Effective mass along ∇z from the ground state's density, in a face-centred orthorhombic lattice with space group Fmmm

In the infinite continuum, H = −∇² + (∇²√ρ)/√ρ has ground state √ρ, where

ρ = 1 + 0.9 C₁
C₁ = cos x cos y cos z

The coordinates are the phases of the reciprocal basis vectors, in which ∇² = ∂x² + 0.75∂y² + 1.25∂z². For small k along ∇z the lowest band is φ|k|². Bound φ = m/m*, which is also a mean-field condensate's superfluid fraction at this density.

Bounds are rounded outwards (lower ones down, upper ones up). Percentages come from the printed numbers.

For periodic u, the state √ρ exp(iκ(z + u)) has energy κ²J, where J = ⟨ρ|∇(z + u)|²⟩ is a mean over the cell. The best u is exact to order κ², so φ = min J/1.25. Term by term, 0.1 ≤ ρ ≤ 1.9, so φ ≥ 0.1. By Cauchy–Schwarz, any conserved current also gives a lower bound. A uniform one gives φ ≥ 1/⟨1/ρ⟩ ≥ 0.84, and straight streamlines (Leggett) the mean of each line's harmonic mean, φ ≥ 0.88. At fixed z, ρ averages to 1, so no u(z) improves on φ ≤ 1.

Any u has a residual r = ∇·ρ∇(z + u), and correcting it would lower J by exactly ⟨r (−∇·ρ∇)⁻¹ r⟩. Replacing ρ there by its extremes puts the minimum between J − R/0.1 and J − R/1.9, where R = ⟨r (−∇²)⁻¹ r⟩. These five waves are needed, with −∇²f = tf:

wave | t | mean square
f₁ = cos x cos y sin z | 3 | 1/8
f₂ = sin 2z | 5 | 1/2
f₃ = cos 2y sin 2z | 8 | 1/4
f₄ = cos 2x sin 2z | 9 | 1/4
f₅ = cos 2x cos 2y sin 2z | 12 | 1/8

∇z·∇C₁ = −1.25 f₁. So u = 0 has r = −1.125 f₁ and R = 1.125²×(1/8)/3 ≈ 0.05273, giving 0.578 ≤ φ ≤ 0.978, which gains nothing from below. Next vary u in f₁.

−∇·(C₁∇f₁) = (5/16) f₂ + (1/2) f₃ + (9/16) f₄ + (3/4) f₅

With coefficient c₁, J = 1.25 + 0.28125 c₁ + 0.375 c₁². Near its minimum, u = −0.38 f₁ has J ≈ 1.1973 and
r = 0.015 f₁ + 0.106875 f₂ + 0.171 f₃ + 0.192375 f₄ + 0.2565 f₅.
Then R ≈ 0.00378 (its largest parts being 30% from f₂, 27% from f₄ and 24% from f₃), so 0.927 ≤ φ ≤ 0.957. The best u has the symmetry of ∇z·∇ρ, and all such waves up to a cutoff give:

symmetrized waves in u | J/1.25 ≤ | φ ≥ | φ ≤ | width/(1 − φ) | time
1 with t ≤ 3 | 0.958 | 0.928 | 0.957 | 63% | 1 ms
3 with t ≤ 8 | 0.957 | 0.940 | 0.956 | 35% | 1 ms
7 with t ≤ 12 | 0.9546 | 0.9500 | 0.9544 | 9.5% | 1 ms
16 with t ≤ 21 | 0.95403 | 0.95310 | 0.95398 | 1.9% | 2 ms
37 with t ≤ 39 | 0.95389 | 0.95375 | 0.95388 | 0.28% | 1 ms
84 with t ≤ 69 | 0.953861 | 0.953844 | 0.953860 | 0.035% | 2 ms
186 with t ≤ 120 | 0.9538570 | 0.9538556 | 0.9538569 | 0.0028% | 4 ms

So 1.0483752 ≤ m*/m ≤ 1.0483768. Second order in ρ − 1 gives 1 − 0.05273/1.25, which is provably too high, by about 8.6% of 1 − φ. Along ∇x, φ lies in [0.9634, 0.9635], so that direction is lighter. Along ∇y, φ lies in [0.9727, 0.9728], so that direction is lighter.

Changing the modulation gives:

ρ | second order | certified φ
1 + 0.45 C₁ | 0.9895 | [0.9892, 0.9893]